A ladder of bounds on the lowest ¹A₁, ³A₁ and ³B₂ levels of BH₂⁵⁺ (isosceles triangle with apex angle 45°, R = 1 bohr)

Two electrons move in the continuum around fixed nuclei: H(1) and H(2) are each a distance R from B, at an angle of 45°, where R = 1. In atomic units Ĥ = h₁ + h₂ + 1/r₁₂, with h = −∇²/2 − 1/r_H(1) − 5/r_B − 1/r_H(2). Energies omit the nuclear repulsion, 1/0.765 + 2·5/1 ≈ 11.307. The point group is C2v, with H(1) at (0, 0.38, −0.66), B at (0, 0, 0.26) and H(2) at (0, −0.38, −0.66). In each of the sectors ¹A₁ (totally symmetric), ³A₁ and ³B₂ (transforming like y), the levels are E₀ ≤ E₁ ≤ …, with each multiplet counted once. Enclose E₀.

Bounds are rounded outwards (lower ones and ρ down, upper ones up). Percentage gaps come from the printed numbers.

The simplest bound unites the centres. With the hydrogen-like g_A = −∇²/2 − 7/r_A, h = (1/7)g_H(1) + (5/7)g_B + (1/7)g_H(2), so dropping the repulsion and filling each g's shells gives at least −49 for singlets (1s²) and −30.625 for triplets (1s 2s). The states of h below −2 are counted by the eigenvalues above 1 of its Birman–Schwinger kernel. Expanding that in 1518 Sturmians, with a bound on the rest, shows that eigenvalue number 15 is at most 0.912, so there are only 14: 7×a₁ + 3×b₂ + 3×b₁ + a₂. Gaussian orbitals |i⟩ approximate those, and 7×a₁ + 4×b₂ + 3×b₁ + a₂ more, marked °, allow for correlation. Bounds on their residuals prove h ≥ Σ eᵢ|i⟩⟨i| − 2(1 − P), where P projects on all 29. These are the main ones used below, with their radius about the centre of charge, their mean inverse distance from each kind of centre (which shows where they sit) and their e:

orbital | √⟨r²⟩ | ⟨1/r_H(1)⟩ | ⟨1/r_B⟩ | e
1a₁ | 0.428 | 1.01 | 4.99 | −14.516
2a₁ | 0.877 | 1.69 | 1.36 | −6.087
1b₂ | 0.982 | 1.03 | 1.32 | −4.975
3a₁ | 1.3 | 0.65 | 1.34 | −4.379
4a₁ | 1.5 | 0.95 | 0.89 | −2.978
2b₂ | 1.5 | 0.93 | 0.83 | −2.900
5a₁ | 2.0 | 0.71 | 0.68 | −2.653
3b₂ | 2.2 | 0.55 | 0.65 | −2.366
4b₂° | 1.7 | 0.92 | 1.00 | −1.170

¹A₁ has 14·15/2 (a₁⊗a₁) + 7·8/2 (b₂⊗b₂) + 6·7/2 (b₁⊗b₁) + 2·3/2 (a₂⊗a₂) = 157 configurations. ³A₁ has 14·13/2 (a₁⊗a₁) + 7·6/2 (b₂⊗b₂) + 6·5/2 (b₁⊗b₁) + 2·1/2 (a₂⊗a₂) = 128 configurations. ³B₂ has 14·7 (a₁⊗b₂) + 6·2 (b₁⊗a₂) = 110 configurations. Without repulsion a configuration has its bare energy, the sum of its e. A state with an electron outside P is only known to lie above −14.516 − 2 = −16.516, a ceiling on every bound from these orbitals. Bazley's projection restores part of the repulsion: by Cauchy–Schwarz, 1/r₁₂ is at least the operator that is (Q r₁₂ Q)⁻¹ on a set Q of configurations and 0 elsewhere, so that replacement lowers every level.

Alone in Q, a configuration is lifted by 1/⟨r₁₂⟩, which is less than its true ⟨1/r₁₂⟩, while the others stay at their bare energies. The lowest few are:

sector | configuration | bare | ⟨r₁₂⟩ | bare + 1/⟨r₁₂⟩ | ⟨1/r₁₂⟩
¹A₁ | (1a₁)² | −14.516 − 14.516 = −29.032 | 0.4388 | −26.75 | 3.12
¹A₁ | 1a₁ 2a₁ | −14.516 − 6.087 = −20.603 | 0.9816 | −19.58 | 1.36
¹A₁ | 1a₁ 3a₁ | −14.516 − 4.379 = −18.895 | 1.089 | −17.98 | 1.29
¹A₁ | 1a₁ 4a₁ | −14.516 − 2.978 = −17.494 | 1.544 | −16.85 | 0.894
³A₁ | 1a₁ 2a₁ | −14.516 − 6.087 = −20.603 | 1.033 | −19.63 | 1.13
³A₁ | 1a₁ 3a₁ | −14.516 − 4.379 = −18.895 | 1.121 | −18.00 | 1.06
³A₁ | 1a₁ 4a₁ | −14.516 − 2.978 = −17.494 | 1.559 | −16.85 | 0.810
³A₁ | 1a₁ 5a₁ | −14.516 − 2.653 = −17.169 | 1.924 | −16.65 | 0.629
³B₂ | 1a₁ 1b₂ | −14.516 − 4.975 = −19.491 | 1.006 | −18.50 | 1.19
³B₂ | 1a₁ 2b₂ | −14.516 − 2.900 = −17.416 | 1.504 | −16.75 | 0.798
³B₂ | 1a₁ 3b₂ | −14.516 − 2.366 = −16.882 | 2.080 | −16.40 | 0.609
³B₂ | 1a₁ 4b₂° | −14.516 − 1.170 = −15.686 | 1.568 | −15.05 | 0.935

With Q made of all configurations of the lowest orbitals (26 s in all), each sector's first two levels are bounded as follows:

orbitals | size of Q in ¹A₁ | E₀ ≥ | E₁ ≥ | size of Q in ³A₁ | E₀ ≥ | E₁ ≥ | size of Q in ³B₂ | E₀ ≥ | E₁ ≥
1 | 1 | −26.754 | −20.603 | 0 | −20.603 | −18.895 | 0 | −19.491 | −17.416
2 | 3 | −26.715 | −19.556 | 1 | −19.636 | −18.895 | 0 | −19.491 | −17.416
3 | 4 | −26.712 | −19.554 | 1 | −19.636 | −18.895 | 2 | −18.495 | −17.416
4 | 5 | −26.709 | −19.552 | 1 | −19.636 | −18.895 | 2 | −18.495 | −17.416
6 | 12 | −26.658 | −19.518 | 6 | −19.607 | −17.994 | 4 | −18.489 | −17.416
9 | 21 | −26.650 | −19.501 | 12 | −19.595 | −17.991 | 10 | −18.479 | −16.882
14 | 41 | −26.637 | −19.499 | 27 | −19.593 | −17.963 | 24 | −18.450 | −16.736
21 | 86 | −26.562 | −19.440 | 65 | −19.557 | −17.920 | 55 | −18.409 | −16.693
29 | 157 | −26.271 | −19.367 | 128 | −19.523 | −17.889 | 110 | −18.371 | −16.672

For a normalized ψ of K symmetrized correlated Gaussians, λ = ⟨Ĥ⟩ is an upper bound and r = (Ĥ − λ)ψ is the residual. If λ < ρ ≤ E₁, then (Ĥ − E₀)(Ĥ − ρ) ≥ 0, which gives Temple's E₀ ≥ λ − ‖r‖²/(ρ − λ). Even with half its kinetic energy, h is certified to stay above −29. So with T the electrons' kinetic energy and any s > 0, Ĥ + c ≥ (T + s)/2 for c = 58 + s/2. Dividing the product by Ĥ + c discounts the residual's short wavelengths, and gives the weighted bound E₀ ≥ λ − μ(ρ + c)/(ρ − λ) for a certified μ ≥ 2⟨r|(T + s)⁻¹|r⟩. Both norms are rounded up far enough to cover the rounding of λ.

¹A₁ has ρ = −19.367, s = 20 and c = 68:

K | λ | ‖r‖² | μ | Temple's bound | weighted bound | seconds
2 | −25.533 | 298 | 1.11 | −73.9 | −34.288 | 0.2
4 | −25.943 | 187 | 0.266 | −54.4 | −27.911 | 0.3
8 | −26.049 | 97.8 | 0.0382 | −40.7 | −26.328 | 0.7
16 | −26.0659 | 44.0 | 0.00522 | −32.64 | −26.1038 | 1.4
32 | −26.06796 | 14.5 | 0.000538 | −28.24 | −26.07187 | 3.3
64 | −26.068160 | 5.42 | 2.93×10⁻⁵ | −26.877 | −26.068373 | 9.6
128 | −26.0681708 | 2.94 | 2.58×10⁻⁶ | −26.507 | −26.0681896 | 30

In the last row ρ − λ = 6.7011708, so the weighted bound subtracts 2.58×10⁻⁶·48.633/6.7011708 ≤ 0.0000188.

³A₁ has ρ = −17.889, s = 20 and c = 68:

K | λ | ‖r‖² | μ | Temple's bound | weighted bound | seconds
4 | −19.293 | 139 | 0.294 | −118.3 | −29.787 | 0.3
8 | −19.448 | 95.7 | 0.108 | −80.9 | −22.920 | 0.6
16 | −19.500 | 44.1 | 0.0196 | −46.9 | −20.110 | 1.5
32 | −19.5103 | 18.4 | 0.00306 | −30.9 | −19.6049 | 3.2
64 | −19.51168 | 6.76 | 0.000247 | −23.68 | −19.51931 | 9.3
128 | −19.511773 | 3.06 | 3.19×10⁻⁵ | −21.40 | −19.512759 | 28
256 | −19.511784 | 2.46 | 4.96×10⁻⁶ | −21.03 | −19.511938 | 100

In the last row ρ − λ = 1.622784, so the weighted bound subtracts 4.96×10⁻⁶·50.111/1.622784 ≤ 0.000154.

³B₂ has ρ = −16.672, s = 20 and c = 68:

K | λ | ‖r‖² | μ | Temple's bound | weighted bound | seconds
4 | −18.196 | 126 | 0.237 | −100.9 | −26.179 | 0.4
8 | −18.318 | 64.9 | 0.0613 | −57.8 | −20.230 | 0.8
16 | −18.352 | 33.1 | 0.0124 | −38.1 | −18.731 | 2.1
32 | −18.3578 | 16.6 | 0.00166 | −28.21 | −18.4084 | 4.5
64 | −18.35853 | 6.61 | 0.000226 | −22.28 | −18.36541 | 10
128 | −18.35860 | 4.17 | 4.32×10⁻⁵ | −20.84 | −18.35992 | 29
256 | −18.358620 | 2.05 | 8.84×10⁻⁶ | −19.58 | −18.358890 | 100

In the last row ρ − λ = 1.686620, so the weighted bound subtracts 8.84×10⁻⁶·51.328/1.686620 ≤ 0.000270.

Here are the lower bounds together. In brackets is each one's gap to the best upper bound, relative to the ionization energy (the ion's ground energy, from a separate trial function, less this level's upper bound: −14.514 + 26.068 = 11.554 for ¹A₁, −14.514 + 19.511 = 4.997 for ³A₁, −14.514 + 18.358 = 3.844 for ³B₂).

method | ¹A₁ | ³A₁ | ³B₂
united centres | −49 (198%) | −30.625 (222%) | −30.625 (319%)
bare | −29.032 (26%) | −20.603 (22%) | −19.491 (29%)
Bazley, one configuration | −26.754 (5.9%) | −19.636 (2.5%) | −18.497 (3.6%)
Bazley, 29 orbitals | −26.271 (1.8%) | −19.523 (0.22%) | −18.371 (0.32%)
Temple | −26.507 (3.8%) | −21.03 (30%) | −19.58 (32%)
weighted | −26.0681896 (0.00016%) | −19.511938 (0.0031%) | −18.358890 (0.0070%)
E₀ ∈ | [−26.0681896, −26.0681708] | [−19.511938, −19.511784] | [−18.358890, −18.358620]

³A₁ − ¹A₁ is in [6.5562328, 6.5564056], and the first row whose bound on ³A₁ proves that order is "bare". ³B₂ − ¹A₁ is in [7.7092808, 7.7095696], and the first row whose bound on ³B₂ proves that order is "bare". Adding at least 11.306 for the centres puts ¹A₁ above −14.763, at least 7.209 above separated ground-state B³⁺ + H⁺ + H⁺ (at most −(5 − 5/16)² ≤ −21.972, by a screened 1s² trial function). Adding at least 11.306 for the centres puts ³A₁ above −8.206, at least 4.794 above separated ground-state B⁴⁺ + H + H⁺ (−25/2 − 1/2 = −13). The lowest triplet is ³A₁, as the same methods give ³B₂ ≥ −18.358890, ³B₁ ≥ −18.198 and at least −16.516 in every other sector. The last trial functions have these means, which are not bounds (Σ runs over the electrons, and equivalent centres are averaged):

state | kinetic energy | r₁₂ | 1/r₁₂ | Σ1/r_H(1) | Σ1/r_B
¹A₁ | 21.933 | 0.485 | 2.803 | 2.041 | 9.344
³A₁ | 15.900 | 1.10 | 1.050 | 2.683 | 6.219
³B₂ | 15.277 | 1.11 | 1.072 | 2.037 | 6.127